Stability against breakup of charges (+3, −3, +4, −3) of masses (5, 1.5, 1, 1) in a plane

Four point charges move in a continuous plane, with H = Σ pᵢ²/2mᵢ + Σᵢ<ⱼ qᵢqⱼ/rᵢⱼ and ħ = 1. Particles 1 to 4 have charges +3, −3, +4, −3 and masses 5, 1.5, 1, 1. E is the bottom of the spectrum, at zero total momentum. Labels such as 12 name groups of particles. Is there a bound state, and by how much?

All bounds are rounded outwards (lower ones down, upper ones up), with T and the required −V rounded up. Percentages come from the printed numbers and, except the first trial function's, are rounded down.

By the HVZ theorem the continuum starts at the lowest breakup into two fragments. A trial energy proves binding only against lower bounds on those. A fragment with no attraction counts as 0, and a pair with attraction −g/r and ν = 1/mᵢ + 1/mⱼ has −2g²/ν. Triples are bounded below by a verified local energy (Barta) or by their pairs. Upper bounds come from Gaussians or from their own breakups. Rounded outwards:
12: g = 9, ν = 13/15, energy [−186.93, −186.92]
14: g = 9, ν = 1.2, energy −135
23: g = 12, ν = 5/3, energy −172.8
34: g = 12, ν = 2, energy −144
123: [−194.73, −192.68], at least 3.0% below its pair 12
124: [−190.76, −189.55], at least 1.4% below its pair 12
134: [−148.78, −146.79], at least 1.9% below its pair 34
234: [−208.25, −207.16], at least 19% below its pair 23

The breakups are:
fragments | their charges | energy
12 + 34 | 0, +1 | [−330.93, −330.92]
14 + 23 | 0, +1 | −307.8
234 + 1 | −2, +3 | [−208.25, −207.16]
123 + 4 | +4, −3 | [−194.73, −192.68]
124 + 3 | −3, +4 | [−190.76, −189.55]
134 + 2 | +4, −3 | [−148.78, −146.79]
13 + 24 | +7, −6 | 0
The lowest is 12 + 34.

A first trial function is exp(−Σ aᵢⱼrᵢⱼ²), with a₁₂ = 170, a₁₄ = 0.60, a₂₃ = 0.55, a₃₄ = 56 and the rest zero. Its kinetic energy is Σaν ≈ (170 × 13/15 + 0.60 × 1.2 + 0.55 × 5/3 + 56 × 2) ≈ 261. Each ⟨1/r⟩ is √(2π/Ω), where Ω is the pair's resistance in a network of conductances aᵢⱼ: Ω₁₂ = 0.005872, Ω₁₃ = 0.8758, Ω₁₄ = 0.8750, Ω₂₃ = 0.8760, Ω₂₄ = 0.8752, Ω₃₄ = 0.01777. The potential energy is −9 × 32.71 + 12 × 2.678 − 9 × 2.680 − 12 × 2.678 + 9 × 2.679 − 12 × 18.80 ≈ −520. The total, about −259, is 22% short of −330.93.

Sums of such Gaussians, with every aᵢⱼ locally optimized as a random search adds terms, under a growing cap on their widths, give in ball arithmetic the upper bounds U. Margins are relative, and rounded down.
Gaussians | U | margin below −330.93 | seconds
1 | −241 | −27.2% | 0.05
3 | −291 | −12.1% | 0.2
8 | −305 | −7.84% | 0.5
20 | −346.59 | 4.73% | 1.1
60 | −351.04 | 6.07% | 2.4
200 | −351.59 | 6.24% | 8.5
With one Gaussian, this search didn't improve on the function above.

U first passes −330.93 with 20 Gaussians. The system is bound, by at least 20.6. A separate splitting of H into triples gives E ≥ −429.7, so the binding energy is at most 98.8.

In the last trial state (⟨1/r⟩ is rounded so as to raise the energy, and ⟨r⟩ is uncertified):
pairs | qᵢqⱼ | ⟨1/r⟩ | ⟨r⟩ | ⟨r⟩ of the pair alone
12 | −9 | 33.329 | 0.0654 | 0.0481
13 | +12 | 12.520 | 0.122 | –
14 | −9 | 20.233 | 0.104 | 0.0667
23 | −12 | 19.729 | 0.107 | 0.0694
24 | +9 | 13.208 | 0.122 | –
34 | −12 | 21.122 | 0.0938 | 0.0833
Its potential energy is thus V ≤ −703.15, and its kinetic energy is found to be T ≤ 194.30/m₁ + 183.30/m₂ + 95.694/m₃ + 94.846/m₄. For other masses the same state, best dilated, gives E ≤ −V²/(4T). That proves binding if it's below each breakup whose fragments don't have opposite charges, since a 1/r tail binds any that do. For example:
change | T | E ≤ | those breakups ≥ | verdict
m₁ × 0.8 | 361.32 | −342.0 | −320.8 (12 + 34) | bound
m₁ × 1.25 | 343.83 | −359.4 | −340.0 (12 + 34) | bound
m₂ × 0.8 | 382.15 | −323.4 | −300.8 (12 + 34) | bound
m₂ × 1.25 | 327.16 | −377.8 | −365.0 (12 + 34) | bound
m₃ × 0.8 | 375.53 | −329.1 | −315.0 (12 + 34) | bound
m₃ × 1.25 | 332.47 | −371.7 | −347.0 (12 + 34) | bound
m₄ × 0.8 | 375.32 | −329.3 | −315.0 (12 + 34) | bound
m₄ × 1.25 | 332.64 | −371.5 | −347.0 (12 + 34) | bound
At the original masses it's enough that −V ≥ 682.22 > √(4 × 351.60 × 330.93). The repulsions add up to at most 269.2 and can only raise thresholds, so they could all be 7.7% stronger.